Temple's inequality by Wick ordering in two dimensions

(a) A particle in two dimensions has H = −∇² + V with V = x⁴/2 − x²y²/5 + y⁴/2 − xy²/2 + 4x² + 4y² (ħ²/2m = 1). E₀ is its lowest energy. Enclose E₀ from the mean and variance of H in a Gaussian.
(b) As in (a), with V = x⁴/2 − x²y²/5 + y⁴/2 − 2xy² + 4x² + 4y².

Bounds are rounded outwards (lower ones down, upper ones up), and energy variances are rounded up. Gaps and percentages come from the rounded numbers as printed.

(a) The ground state is unchanged by every reversal of coordinates that keeps V; let E₁ be the next such level. With V₀ = 4x² + 4y²,
  V − V₀ = (1/2)(x² − y²/5 − 1/2)² + (12/25)(y² − 25x/48 − 5/48)² + (71/192)(x − 5/71)² − 75/568
V₀'s first such excited state is the one that grows as x times its Gaussian, at 2 + 2 + 4 = 8, so E₁ ≥ 8 − 75/568 > 39/5 = ρ. If E₁ ≥ ρ, then (H − E₀)(H − ρ) ≥ 0, so a state of mean energy η < ρ and variance σ² gives Temple's bounds η − σ²/(ρ − η) ≤ E₀ ≤ η.

If a Gaussian φ² gives x the variance α, the Wick powers :x²: = x² − α, :x³: = x³ − 3αx and :x⁴: = x⁴ − 6αx² + 3α² are orthogonal, with ⟨(:xⁿ:)²⟩ = n!αⁿ. Mixed powers are their products. In them, the constant term of Hφ/φ is η and the rest gives σ².

Take φ = e^(−x² − y²), with variances (1/4, 1/4). Then
  Hφ/φ = x⁴/2 − x²y²/5 + y⁴/2 − xy²/2 + 4
    = (1/2):x⁴: − (1/5):x²y²: + (1/2):y⁴: − (1/2):xy²: + (7/10):x²: + (7/10):y²: − (1/8):x: + 167/40
  σ² = (1/2)²(3/32) + (1/5)²(1/64) + (1/2)²(3/32) + (1/2)²(1/32) + (7/10)²(1/8) + (7/10)²(1/8) + (1/8)²(1/4) ≤ 0.182
with 34% of that from :x²:. So η = 167/40 and E₀ ≥ 167/40 − 0.182/(39/5 − 167/40) > 4.1247.

Take φ = e^(−11x²/10 − 11y²/10), with variances (5/22, 5/22). Then
  Hφ/φ = x⁴/2 − x²y²/5 + y⁴/2 − xy²/2 − 21x²/25 − 21y²/25 + 22/5
    = (1/2):x⁴: − (1/5):x²y²: + (1/2):y⁴: − (1/2):xy²: − (56/275):x²: − (56/275):y²: − (5/44):x: + 5037/1210
  σ² = (1/2)²(1875/29282) + (1/5)²(625/58564) + (1/2)²(1875/29282) + (1/2)²(125/5324) + (56/275)²(25/242) + (56/275)²(25/242) + (5/44)²(5/22) ≤ 0.0499
with 32% of that from :x⁴:. So η = 5037/1210 and E₀ ≥ 5037/1210 − 0.0499/(39/5 − 5037/1210) > 4.1490.

So 4.1490 ≤ E₀ ≤ 4.1629, a gap of 0.33% of the zero-point energy. Numerically (uncertified) E₀ ≈ 4.15882. On the same scale the lower bounds 4.1247 and 4.1490 miss it by 0.82% and 0.24%, and the upper bounds 4.1750 and 4.1629 by 0.39% and 0.098%.

(b) With V₀ = 4x² + 9y²/4,
  V − V₀ = (1/2)(x² − 7y²/10)² + (51/200)(y² − 25/51)² + (1/2)(xy − 2y)² − 25/408
V₀'s first such excited state is the one that grows as x times its Gaussian, at 2 + 3/2 + 4 = 15/2, so E₁ ≥ 15/2 − 25/408 > 37/5 = ρ.

Take φ = e^(−x² − y²), with variances (1/4, 1/4). Then
  Hφ/φ = x⁴/2 − x²y²/5 + y⁴/2 − 2xy² + 4
    = (1/2):x⁴: − (1/5):x²y²: + (1/2):y⁴: − 2:xy²: + (7/10):x²: + (7/10):y²: − (1/2):x: + 167/40
  σ² = (1/2)²(3/32) + (1/5)²(1/64) + (1/2)²(3/32) + 2²(1/32) + (7/10)²(1/8) + (7/10)²(1/8) + (1/2)²(1/4) ≤ 0.358
with 35% of that from :xy²:. So η = 167/40 and E₀ ≥ 167/40 − 0.358/(37/5 − 167/40) > 4.063.

Take φ = e^(−9x²/8 − 9y²/8), with variances (2/9, 2/9). Then
  Hφ/φ = x⁴/2 − x²y²/5 + y⁴/2 − 2xy² − 17x²/16 − 17y²/16 + 9/2
    = (1/2):x⁴: − (1/5):x²y²: + (1/2):y⁴: − 2:xy²: − (317/720):x²: − (317/720):y²: − (4/9):x: + 6749/1620
  σ² = (1/2)²(128/2187) + (1/5)²(64/6561) + (1/2)²(128/2187) + 2²(16/729) + (317/720)²(8/81) + (317/720)²(8/81) + (4/9)²(2/9) ≤ 0.2
with 44% of that from :xy²:. So η = 6749/1620 and E₀ ≥ 6749/1620 − 0.2/(37/5 − 6749/1620) > 4.104.

So 4.104 ≤ E₀ ≤ 4.167, a gap of 1.5% of the zero-point energy. Numerically (uncertified) E₀ ≈ 4.1403. On the same scale the lower bounds 4.063 and 4.104 miss it by 1.9% and 0.88%, and the upper bounds 4.175 and 4.167 by 0.84% and 0.64%.